Rabi model with a Kerr term: second level of a sector

A doublet (σz = ±1, σ₊ = σ₋† = |↑⟩⟨↓|) couples to an untruncated oscillator a. In units of a's quantum,
H = a†a + 0.25σz + 0.02a†²a² + 0.8(a + a†)(σ₊ + σ₋).
Enclose the second-lowest eigenvalue E among the states that H connects to |0,↓⟩ (no quanta).

Bounds are rounded outwards (lower ones down, upper ones up). Gaps come from the printed numbers.

aσ₊ annihilates |0,↓⟩, and a†σ₊ and a†σ₋ alternately generate |0,↓⟩, |1,↑⟩, |2,↓⟩, |3,↑⟩, |4,↓⟩, …. In this chain d(n) = ⟨n|H|n⟩ and β(n) = ⟨n−1|H|n⟩², counting sites from 0.
|2j,↓⟩: d(2j) = 2j − 0.25 + 0.02(2j)(2j−1) = 0.08j² + 1.96j − 0.25, β(2j) = 0.64(2j).
|2j+1,↑⟩: d(2j+1) = (2j+1) + 0.25 + 0.02(2j+1)(2j) = 0.08j² + 2.04j + 1.25, β(2j+1) = 0.64(2j+1).
Thus d = −0.25, 1.25, 1.79, 3.37, 3.99, 5.65, 6.35, 8.09, … and β = 0, 0.64, 1.28, 1.92, 2.56, 3.2, 3.84, 4.48, ….

For any weight q > 0, a link can lower the energy by at most qψ(n)² + (β/q)ψ(n−1)², by a completed square. So H ≥ diag R, with R(n) = d(n) − q(n) − β(n+1)/q(n+1) and q(0) = 0. For the tail, q(2j) = 0.64(2j) and q(2j+1) = 0.64(2j+1) give
R(2j) = 0.08j² + 1.96j − 0.25 − 0.64(2j) − 1 = 0.08j² + 0.68j − 1.25,
R(2j+1) = 0.08j² + 2.04j + 1.25 − 0.64(2j+1) − 1 = 0.08j² + 0.76j − 0.39.
Beyond site 7, R(n) ≥ R(8) = 2.75 ≥ x = 0.307, so there the pivots of H − x, eliminated inwards by p(n) = d(n) − x − β(n+1)/p(n+1), are at least q(n). From q(8) = 5.12, rounding down:
p(7): 7.783 − 5.12/5.12 → 6.783
p(6): 6.043 − 4.48/6.783 → 5.382
p(5): 5.343 − 3.84/5.382 → 4.629
p(4): 3.683 − 3.2/4.629 → 2.991
p(3): 3.063 − 2.56/2.991 → 2.207
p(2): 1.483 − 1.92/2.207 → 0.613
p(1): 0.943 − 1.28/0.613 → −1.146
p(0): −0.557 + 0.64/1.146 → 0.001
With one negative pivot, Sylvester's law of inertia allows at most one level below x, so E ≥ 0.307.

Cutting the chain after site 7 can only raise each level (Ritz). At x = 0.309, rounding up:
p(7): 7.781 → 7.781
p(6): 6.041 − 4.48/7.781 → 5.466
p(5): 5.341 − 3.84/5.466 → 4.639
p(4): 3.681 − 3.2/4.639 → 2.992
p(3): 3.061 − 2.56/2.992 → 2.206
p(2): 1.481 − 1.92/2.206 → 0.611
p(1): 0.941 − 1.28/0.611 → −1.153
p(0): −0.559 + 0.64/1.153 → −0.003
Two are negative, so E < 0.309.

Likewise, with more digits and enough sites to converge, for levels 1 to 3:
level | uncoupled | lower | upper
1 | −0.25 | −0.7309 | −0.7308
2 | 1.25 | 0.3075 | 0.3076
3 | 1.79 | 1.5725 | 1.5726
Levels 1 and 2 stay at least 1.03 apart.

Levels 1 to 3 have the mean spacing D ≈ 1.15. Each row is a separate certificate, whose pivots keep more digits than the worked ones.
last site kept | lower (pivots) | upper (chain cut there) | gap/D | time
1 | −0.49 (tail) | 1.60 | 1.8 | 4 ms
2 | 0.23 | 0.72 | 0.43 | 4 ms
4 | 0.291 | 0.334 | 0.037 | 3 ms
6 | 0.30720 | 0.30808 | 7.7e-4 | 4 ms
8 | 0.3075717 | 0.3075781 | 5.6e-6 | 4 ms
10 | 0.307574497 | 0.307574519 | 1.9e-8 | 8 ms
(tail): set by the least R further out.

The uncertified eigenvector's largest weights are 41% on |2,↓⟩, 25% on |0,↓⟩ and 16% on |3,↑⟩, with ⟨a†a⟩ ≈ 1.66 and ⟨σz⟩ ≈ −0.419.